A lower bound worked in full for H₂SiSiH, (3e, 3o)

The model geometry is planar Cs, with these bond lengths in Å: Si1–Si2 2.29; Si1–H1 1.53; Si2–H2 1.50; Si2–H3 1.49. Angles: H2–Si2–Si1 130°, H3–Si2–Si1 123°, H1–Si1–Si2 87°. Dihedral: H2–Si2–Si1–H1 0°. H is the Coulomb Hamiltonian of 3 electrons in the 3 natural orbitals of a ²A″ CASSCF/cc-pVDZ solution, with 14 inner orbitals (12 a′, 2 a″) kept full.

Orbitals (Cs labels; main atomic weights):
1 (a′): on Si1; Si1 3s 59%, Si1 3p 38%
2 (a″): π(Si1–Si2); Si2 3p 72%, Si1 3p 26%
3 (a″): π*(Si1–Si2); Si1 3p 61%, Si2 3p 18%, non-valence 21%

With E_pq = Σ_σ a†_pσ a_qσ, and leaving out the constant energy of the nuclei and inner orbitals, H = Σ h_pq E_pq + ½ Σ (pq|rs)(E_pq E_rs − δ_qr E_ps). The integrals below, rounded to whole millihartrees (mEh), define this finite model, whose lower bounds say nothing about the continuum. Those not related to them by permutation symmetry are zero.
h₁₁ = −1035, h₂₂ = −739, h₃₃ = −728, h₂₃ = −109
(11|11) = 429, (22|22) = 308, (33|33) = 399, (11|22) = 223, (11|33) = 393, (22|33) = 243
(12|12) = 11, (13|13) = 90, (23|23) = 42
(11|23) = 68, (12|13) = 28, (22|23) = −25, (23|33) = 63

Enclose its lowest doublet energy E by a trial state and a certificate short enough to check.

Energy bounds are rounded outwards (lower ones down, upper ones up), and floors on eigenvalues and the certificate's constant are rounded down. Gaps come from the printed energies.

The determinant Φ with occupations |210⟩ has E₀ = 2h₁₁ + h₂₂ + (11|11) + 2(11|22) − (12|12) = −1945. These orthogonal functions have its spin:
E₃₁²Φ/2, with coupling to Φ (13|13) = 90, lies −2h₁₁ + 2h₃₃ − (11|11) + (33|33) − 2(11|22) + 2(22|33) + (12|12) − (23|23) = 593 above it
E₂₁E₃₁Φ, with coupling to Φ (12|13) = 28, lies −2h₁₁ + h₂₂ + h₃₃ − (11|11) + (22|22) − 2(11|22) + 2(22|33) + (12|12) − (23|23) = 491 above it
On Φ and these, H − E₀ has the lower triangle [0; 90, 593; 28, −71, 491]. The coefficients 1, −0.16, −0.08 give E ≤ −1945 − 16.7744/1.032 ≤ −1961.25. Full CI, which is numerically exact, gives E ≤ −1961.324, so the correlation energy E₀ − E is 16.324 mEh.

On 3 electrons, H is a sum over pairs of K = (h + h′)/2 + v, where h and h′ act on the pair's two electrons and v is their repulsion. A doublet has on average 1.5 singlet and 1.5 triplet pairs. Each costs at least K's lowest eigenvalue for its spin (the D condition). The normalized pair 11 has 2×(−1035)/2 + 429 = −606.0, and 12 has (−1035 − 739)/2 + 223 ± 11. Here are K's blocks, as rounded lower triangles, each with a floor on its eigenvalues that was proved by exact elimination.
Singlet 11, 22, 23, 33: [−606.0; 11.0, −431.0; 39.6, −112.4, −448.5; 90.0, 42.0, 12.0, −329.0] ≥ −641.7
Singlet 12, 13: [−653.0; 41.5, −398.5] ≥ −659.6
Triplet 12, 13: [−675.0; −14.5, −578.5] ≥ −677.2
Triplet 23: −532.5
So E ≥ −1.5×659.6 − 1.5×677.2 = −2005.2, a gap of 269% of the correlation energy.

Holes give the Q condition. The full shell has the Fock elements F₁₁ = −1035 + 429 + 2×223 − 11 + 2×393 − 90 = 525, F₂₂ = −739 + 308 + 2×223 − 11 + 2×243 − 42 = 448, F₃₃ = −728 + 399 + 2×393 − 90 + 2×243 − 42 = 811 and F₂₃ = 37, and the energy tr(h + F) = −718. Its 3 holes have −F for h and the same repulsion, and form 1.5 singlet and 1.5 triplet pairs.
Singlet 11, 22, 23, 33: [−96.0; 11.0, −140.0; 39.6, −61.5, −344.5; 90.0, 42.0, 62.9, −412.0] ≥ −471.7
Singlet 12, 13: [−252.5; 77.5, −185.0] ≥ −303.3
Triplet 12, 13: [−274.5; 21.5, −365.0] ≥ −369.9
Triplet 23: −428.5
So E ≥ −718 − 1.5×471.7 − 1.5×428.5 = −2068.3, a gap of 655%.

Subtracting squares first does better. Let γ_pq = ⟨E_pq⟩ and Γ_pq,rs = Σ_στ ⟨a†_pσ a†_qτ a_sτ a_rσ⟩ = Γ_qp,sr = Γ_rs,pq in a real state, so that ⟨H⟩ = Σ h_pq γ_pq + ½ Σ (pr|qs) Γ_pq,rs. ‖B‖² is ⟨B†B⟩ summed over any spin components, and P†_pq = a†_p↑a†_q↓ + a†_q↑a†_p↓ (one term if p = q).
s₁ = ‖P†₁₁ + 0.16P†₃₃ + 0.08P†₂₃ + 0.05P†₂₂‖² = 1.0409 − γ₁₁ − 0.0089γ₂₂ − 0.032γ₃₃ − 0.0336γ₂₃ + 0.5Γ₁₁,₁₁ + 0.00125Γ₂₂,₂₂ + 0.0064Γ₂₃,₂₃ + 0.0064Γ₂₃,₃₂ + 0.0128Γ₃₃,₃₃ + 0.05Γ₁₁,₂₂ + 0.16Γ₁₁,₂₃ + 0.16Γ₁₁,₃₃ + 0.008Γ₂₂,₂₃ + 0.008Γ₂₂,₃₃ + 0.0256Γ₂₃,₃₃
s₂ = ‖P†₁₃ + 0.48P†₁₂‖² = 2.4608 − 1.2304γ₁₁ − 0.2304γ₂₂ − γ₃₃ − 0.96γ₂₃ + 0.2304Γ₁₂,₁₂ + 0.2304Γ₁₂,₂₁ + Γ₁₃,₁₃ + Γ₁₃,₃₁ + 0.96Γ₁₂,₁₃ + 0.96Γ₁₂,₃₁
s₃ = ‖E₁₃ + 0.16E₃₁ + 0.08E₂₁‖² = 0.032γ₁₁ + γ₃₃ + 0.0064Γ₁₂,₂₁ + 1.0256Γ₁₃,₃₁ + 0.16Γ₁₁,₂₃ + 0.32Γ₁₁,₃₃ + 0.0256Γ₁₂,₃₁

In ⟨H⟩ − 181.6s₁ − 53.1s₂ − 91.2s₃, these coefficients change:
constant: −1.0409×181.6 − 2.4608×53.1 ≥ −319.7
γ₁₁: −1035 + 181.6 + 1.2304×53.1 − 0.032×91.2 ≈ −790.98
γ₂₂: −739 + 0.0089×181.6 + 0.2304×53.1 ≈ −725.15
γ₃₃: −728 + 0.032×181.6 + 53.1 − 91.2 ≈ −760.29
γ₂₃: −218 + 0.0336×181.6 + 0.96×53.1 ≈ −160.92
Γ₁₁,₁₁: 214.5 − 0.5×181.6 = 123.7
Γ₁₂,₁₂: 223 − 0.2304×53.1 ≈ 210.77
Γ₁₂,₂₁: 11 − 0.2304×53.1 − 0.0064×91.2 ≈ −1.82
Γ₁₃,₁₃: 393 − 53.1 = 339.9
Γ₁₃,₃₁: 90 − 53.1 − 1.0256×91.2 ≈ −56.63
Γ₂₂,₂₂: 154 − 0.00125×181.6 ≈ 153.77
Γ₂₃,₂₃: 243 − 0.0064×181.6 ≈ 241.84
Γ₂₃,₃₂: 42 − 0.0064×181.6 ≈ 40.84
Γ₃₃,₃₃: 199.5 − 0.0128×181.6 ≈ 197.18
Γ₁₁,₂₂: 11 − 0.05×181.6 = 1.92
Γ₁₁,₂₃: 56 − 0.16×181.6 − 0.16×91.2 ≈ 12.35
Γ₁₁,₃₃: 90 − 0.16×181.6 − 0.32×91.2 = 31.76
Γ₁₂,₁₃: 136 − 0.96×53.1 ≈ 85.02
Γ₁₂,₃₁: 56 − 0.96×53.1 − 0.0256×91.2 ≈ 2.69
Γ₂₂,₂₃: −50 − 0.008×181.6 ≈ −51.45
Γ₂₂,₃₃: 42 − 0.008×181.6 ≈ 40.55
Γ₂₃,₃₃: 126 − 0.0256×181.6 ≈ 121.35
Sharing each, unrounded, among its equal moments gives new integrals, and a new K.
Singlet 11, 22, 23, 33: [−543.58; 1.92, −417.60; 8.73, −93.28, −460.04; 31.76, 40.55, 28.91, −365.94] ≥ −549.35
Singlet 12, 13: [−549.12; 3.63, −492.37] ≥ −549.36
Triplet 12, 13: [−545.48; 0.94, −379.10] ≥ −545.49
Triplet 23: at least −541.72
So E ≥ −319.7 − 1.5×549.36 − 1.5×545.49 ≥ −1961.98, a gap of 4.0%, and with the short trial state −1961.98 ≤ E ≤ −1961.25.

What each square buys, with the weights optimized afresh each time:
square | E ≥ with those up to it | E ≥ with all but it
s₁ | −1982.2 | −2005.1
s₂ | −1964.6 | −1975.3
s₃ | −1962.0 | −1964.6

A semidefinite program over all squares of aa, a†a† and a†a (DQG) certifies −1961.507 (a gap of 1.1%, in 0.01 s). Adding T1 and T2′, the sums of two squares of cubic operators whose three-electron terms cancel, gives −1961.325 (exact but for rounding).